Density-matrix bounds for the methaniminyl radical (H₂CN) as the C–N bond stretches, (7e, 6o)

The model geometry is planar C2v, with these bond lengths in Å: C–N 1.24; each C–H 1.11. Angle: H1–C–H2 117°. From there C–N is set to r = 1.1, 1.24, 1.5, 1.8, 2.1, 2.5 and 3.1 Å, the pieces moving rigidly. At each point H is the Coulomb Hamiltonian of 7 electrons in the 6 natural orbitals of a ²B₂ CASSCF/cc-pVDZ solution, with 4 inner orbitals (3 a₁, 1 b₂) kept full. This finite model is defined by its integrals in double precision, and its lower bounds say nothing about the continuum.

Orbitals at 1.24 Å (C2v labels; main atomic weights):
1 (a₁): on N; N 2s 79%, N 2p 15%
2 (a₁): σ(C–N); N 2p 57%, C 2p 29%
3 (b₁): π(C–N); N 2p 53%, C 2p 47%
4 (b₂): N 2p
5 (b₁): π*(C–N); C 2p 52%, N 2p 47%
6 (a₁): σ*(C–N); C 2p 28%, N 2p 27%, C 2s 24%

E(r) is H's lowest doublet eigenvalue, in millihartree (mEh) from −93.429 hartree. The correlation energy will mean its depth below Φ, the high-spin determinant of these orbitals with most weight in that state. How do the lower bounds hold up along this path, and what do they prove about its shape?

Energy bounds are rounded outwards (lower ones down, upper ones up). The gaps and percentages that follow come from the printed numbers.

⟨H⟩ is linear in the one- and two-electron density matrices (the moments), so its minimum under conditions that every state obeys is a lower bound, here certified in interval arithmetic. The minimizing moments are called the optimum. With annihilators a, occupations n = a†a and their total N, ⟨B†B⟩ ≥ 0 for any linear combination B of monomials aa (D), a†a† (Q) or a†a (G). For aaa (T1) or a†aa (T2), the three-electron terms cancel in ⟨B†B + BB†⟩ ≥ 0. With S_z = S = 1/2, the sum rules are ⟨X(N↑ − 4)⟩ = ⟨X(N↓ − 3)⟩ = ⟨XS₊⟩ = 0 for X = 1 or a†a.

Full CI gives the trial state Ψ (²B₂), which is numerically exact, so the gaps below are the lower bounds' own slack.
r | natural occupations | weight of Φ | correlation energy | E ≤
1.1 Å | 2.00 1.99 1.95 1.00 0.05 0.01 | 0.97 | 54.9 | −15.589
1.24 Å | 2.00 1.98 1.92 1.00 0.08 0.02 | 0.95 | 70.8 | −70.513
1.5 Å | 1.99 1.96 1.83 1.00 0.17 0.04 | 0.88 | 108 | −37.401
1.8 Å | 2.00 1.89 1.63 1.00 0.37 0.11 | 0.73 | 164 | 38.167
2.1 Å | 2.00 1.74 1.36 1.00 0.64 0.26 | 0.51 | 236 | 88.437
2.5 Å | 2.00 1.44 1.14 1.00 0.86 0.56 | 0.29 | 344 | 114.084
3.1 Å | 2.00 1.17 1.04 1.00 0.96 0.83 | 0.17 | 467 | 121.122
At 2.1 Å, 2.5 Å and 3.1 Å, Φ is a poor reference. It may lie well above the Hartree–Fock determinant, which would make the relative gaps there look smaller.

Lower bounds, with each gap as a share of the correlation energy:
r | DQ | DQG | DQG+T1 | DQG+T1+T2
1.1 Å | −123.3 (196%) | −18.56 (5.4%) | −16.469 (1.6%) | −15.620 (0.056%)
1.24 Å | −214.2 (203%) | −74.56 (5.7%) | −71.925 (2.0%) | −70.604 (0.13%)
1.5 Å | −272 (217%) | −43.99 (6.1%) | −40.36 (2.7%) | −37.803 (0.37%)
1.8 Å | −326 (222%) | 28.64 (5.8%) | 33.92 (2.6%) | 37.334 (0.51%)
2.1 Å | −393 (204%) | 80.82 (3.2%) | 85.51 (1.2%) | 87.846 (0.25%)
2.5 Å | −478 (172%) | 109.61 (1.3%) | 113.298 (0.23%) | 113.943 (0.041%)
3.1 Å | −560 (146%) | 120.276 (0.18%) | 121.041 (0.017%) | 121.116 (0.0013%)
mean seconds | 0.2 | 0.3 | 0.5 | 2.4

Next is the DQG optimum, uncertified. An eigenvalue is the least value of a condition's mean square over B with coefficients of norm 1 (– if above −10⁻⁵).
r | DQG gap | largest difference from Ψ's occupations | T1 eigenvalue | T2 eigenvalue | gap closed by T1
1.1 Å | 2.971 | 0.0039 | −0.0021 | −0.0028 | 70%
1.24 Å | 4.047 | 0.0069 | −0.0031 | −0.0039 | 65%
1.5 Å | 6.589 | 0.015 | −0.0058 | −0.0082 | 55%
1.8 Å | 9.527 | 0.0070 | −0.015 | −0.022 | 55%
2.1 Å | 7.617 | 0.047 | −0.026 | −0.036 | 62%
2.5 Å | 4.474 | 0.044 | −0.042 | −0.066 | 82%
3.1 Å | 0.846 | 0.029 | −0.037 | −0.054 | 90%

At 1.24 Å, Ψ has the leading weights |222100⟩ 0.947, |220120⟩ 0.028, |211111⟩ 0.0097 (digits are occupations of that point's natural orbitals, in order). The DQG optimum violates T1, for example on orbitals 1 [on N], 3 [π(C–N)] and 5 [π*(C–N)]. Take B₁ = a₃↓a₁↓a₁↑ and B₂ = a₅↓a₅↑a₃↓ (braces are anticommutators).
rounded mean of | Ψ | DQG
{B₁†, B₁} = n₁↑n₁↓n₃↓ + (1−n₁↑)(1−n₁↓)(1−n₃↓) = 1 − n₁↑ − n₁↓ − n₃↓ + n₁↑n₁↓ + n₁↑n₃↓ + n₁↓n₃↓ | 0.9571 | 0.9544
{B₂†, B₂} = n₃↓n₅↑n₅↓ + (1−n₃↓)(1−n₅↑)(1−n₅↓) | 0.0018 | 0.0000
{B₁†, B₂} = [n₃↓ + (1−n₃↓)]a†₁↑a†₁↓a₅↓a₅↑ = a†₁↑a†₁↓a₅↓a₅↑ | −0.0357 | −0.0452
In the last column B₂ has a mean square of about zero, which by Cauchy–Schwarz leaves no room for such a cross term. For B = B₁ + 13B₂, ⟨B†B + BB†⟩ = 0.9544 + 169×0.0000 − 26×0.0452 = −0.2208, against 0.3331 in Ψ. Alone, this 2×2 block gives E ≥ −74.45, closing 2.7% of the gap.

That optimum also violates T2, for example on orbitals 1 [on N], 4 [N 2p] and 5 [π*(C–N)]. Take B₁ = a†₁↑a₅↓a₄↓ and B₂ = a†₅↑a₄↓a₁↓.
rounded mean of | Ψ | DQG
{B₁†, B₁} = (1−n₁↑)n₄↓n₅↓ + n₁↑(1−n₄↓)(1−n₅↓) = n₁↑ − n₁↑n₄↓ − n₁↑n₅↓ + n₄↓n₅↓ | 0.9569 | 0.9557
{B₂†, B₂} = n₁↓n₄↓(1−n₅↑) + (1−n₁↓)(1−n₄↓)n₅↑ | 0.0019 | 0.0000
{B₁†, B₂} = [n₄↓ + (1−n₄↓)]a†₅↑a†₅↓a₁↓a₁↑ = a†₅↑a†₅↓a₁↓a₁↑ | −0.0357 | −0.0452
In the last column B₂ has a mean square of about zero, which by Cauchy–Schwarz leaves no room for such a cross term. For B = B₁ + 13B₂, ⟨B†B + BB†⟩ = 0.9557 + 169×0.0000 − 26×0.0452 = −0.2195, against 0.3498 in Ψ. Alone, this 2×2 block gives E ≥ −74.50, closing 1.5% of the gap.

At 1.8 Å, where the DQG gap is largest in mEh, Ψ has the leading weights |222100⟩ 0.726, |220120⟩ 0.117, |221110⟩ 0.081. The DQG optimum violates T1, for example on orbitals 2 [σ(C–N)], 3 [π(C–N)], 5 [π*(C–N)] and 6 [σ*(C–N)]. Take B₁ = a₆↓a₅↓a₂↑ and B₂ = a₅↓a₅↑a₃↓.
rounded mean of | Ψ | DQG
{B₁†, B₁} = n₂↑n₅↓n₆↓ + (1−n₂↑)(1−n₅↓)(1−n₆↓) = 1 − n₂↑ − n₅↓ − n₆↓ + n₂↑n₅↓ + n₂↑n₆↓ + n₅↓n₆↓ | 0.003 | 0.003
{B₂†, B₂} = n₃↓n₅↑n₅↓ + (1−n₃↓)(1−n₅↑)(1−n₅↓) | 0.002 | 0.000
{B₁†, B₂} = −[n₅↓ + (1−n₅↓)]a†₂↑a†₆↓a₅↑a₃↓ = −a†₂↑a†₆↓a₅↑a₃↓ | −0.001 | −0.007
In the last column B₂ has a mean square of about zero, which by Cauchy–Schwarz leaves no room for such a cross term. For B = B₁ + B₂, ⟨B†B + BB†⟩ = 0.003 + 0.000 − 2×0.007 = −0.011, against 0.003 in Ψ. Alone, this 2×2 block gives E ≥ 28.76, closing 1.3% of the gap.

That optimum also violates T2, for example on orbitals 2 [σ(C–N)], 4 [N 2p] and 6 [σ*(C–N)]. Take B₁ = a†₄↓a₆↓a₆↑ and B₂ = a†₄↑a₆↑a₂↑.
rounded mean of | Ψ | DQG
{B₁†, B₁} = (1−n₄↓)n₆↑n₆↓ + n₄↓(1−n₆↑)(1−n₆↓) = n₄↓ − n₄↓n₆↑ − n₄↓n₆↓ + n₆↑n₆↓ | 0.0848 | 0.0860
{B₂†, B₂} = n₂↑(1−n₄↑)n₆↑ + (1−n₂↑)n₄↑(1−n₆↑) | 0.0133 | 0.0075
{B₁†, B₂} = −[n₆↑ + (1−n₆↑)]a†₄↑a†₆↓a₄↓a₂↑ = −a†₄↑a†₆↓a₄↓a₂↑ | −0.0313 | −0.0329
In the last column the cross term's size exceeds the Cauchy–Schwarz limit √(0.0860×0.0075) = 0.0254. For B = B₁ + 2B₂, ⟨B†B + BB†⟩ = 0.0860 + 4×0.0075 − 4×0.0329 = −0.0156, against 0.0128 in Ψ. Alone, this 2×2 block gives E ≥ 28.76, closing 1.3% of the gap.

At 3.1 Å, Ψ has the leading weights |222100⟩ 0.171, |211111⟩ 0.158, |220120⟩ 0.151. The DQG optimum violates T1, for example on orbitals 2 [σ(C–N)], 4 [N 2p] and 6 [σ*(C–N)]. Take B₁ = a₆↓a₆↑a₄↓, B₂ = a₆↓a₄↑a₂↓ and B₃ = a₆↓a₄↓a₂↑.
rounded mean of | Ψ | DQG
{B₁†, B₁} = n₄↓n₆↑n₆↓ + (1−n₄↓)(1−n₆↑)(1−n₆↓) = 1 − n₄↓ − n₆↑ − n₆↓ + n₄↓n₆↑ + n₄↓n₆↓ + n₆↑n₆↓ | 0.400 | 0.487
{B₂†, B₂} = n₂↓n₄↑n₆↓ + (1−n₂↓)(1−n₄↑)(1−n₆↓) | 0.156 | 0.057
{B₃†, B₃} = n₂↑n₄↓n₆↓ + (1−n₂↑)(1−n₄↓)(1−n₆↓) | 0.052 | 0.029
{B₁†, B₂} = [n₆↓ + (1−n₆↓)]a†₄↓a†₆↑a₄↑a₂↓ = a†₄↓a†₆↑a₄↑a₂↓ | 0.230 | 0.175
{B₁†, B₃} = −[n₄↓n₆↓ − (1−n₄↓)(1−n₆↓)]a†₆↑a₂↑ = (1 − n₄↓ − n₆↓)a†₆↑a₂↑ | −0.122 | −0.114
{B₂†, B₃} = [n₆↓ + (1−n₆↓)]a†₂↓a†₄↑a₄↓a₂↑ = a†₂↓a†₄↑a₄↓a₂↑ | −0.052 | −0.016
For B = B₁ − 2B₂ + 2B₃, the last column gives ⟨B†B + BB†⟩ = 0.487 + 4×0.057 + 4×0.029 − 4×0.175 − 4×0.114 + 8×0.016 = −0.197, against 0.240 in Ψ. Alone, this 3×3 block, the better of two tried, gives E ≥ 120.393, closing 14% of the gap.

One point's lower bound and another's upper bound enclose E(3.1 Å) − E(1.24 Å), which the trial energies put at 191.635.
conditions | at least | at most | width over that
DQG | 120.276 − (−70.513) = 190.789 | 121.122 − (−74.56) = 195.682 | 2.6%
DQG+T1 | 121.041 − (−70.513) = 191.554 | 121.122 − (−71.925) = 193.047 | 0.78%
DQG+T1+T2 | 121.116 − (−70.513) = 191.629 | 121.122 − (−70.604) = 191.726 | 0.051%
DQG proves that 1.24 Å is the lowest of these points in this orbital space, whereas DQ cannot rule out 1.1 Å, 1.5 Å, 1.8 Å, 2.1 Å, 2.5 Å or 3.1 Å.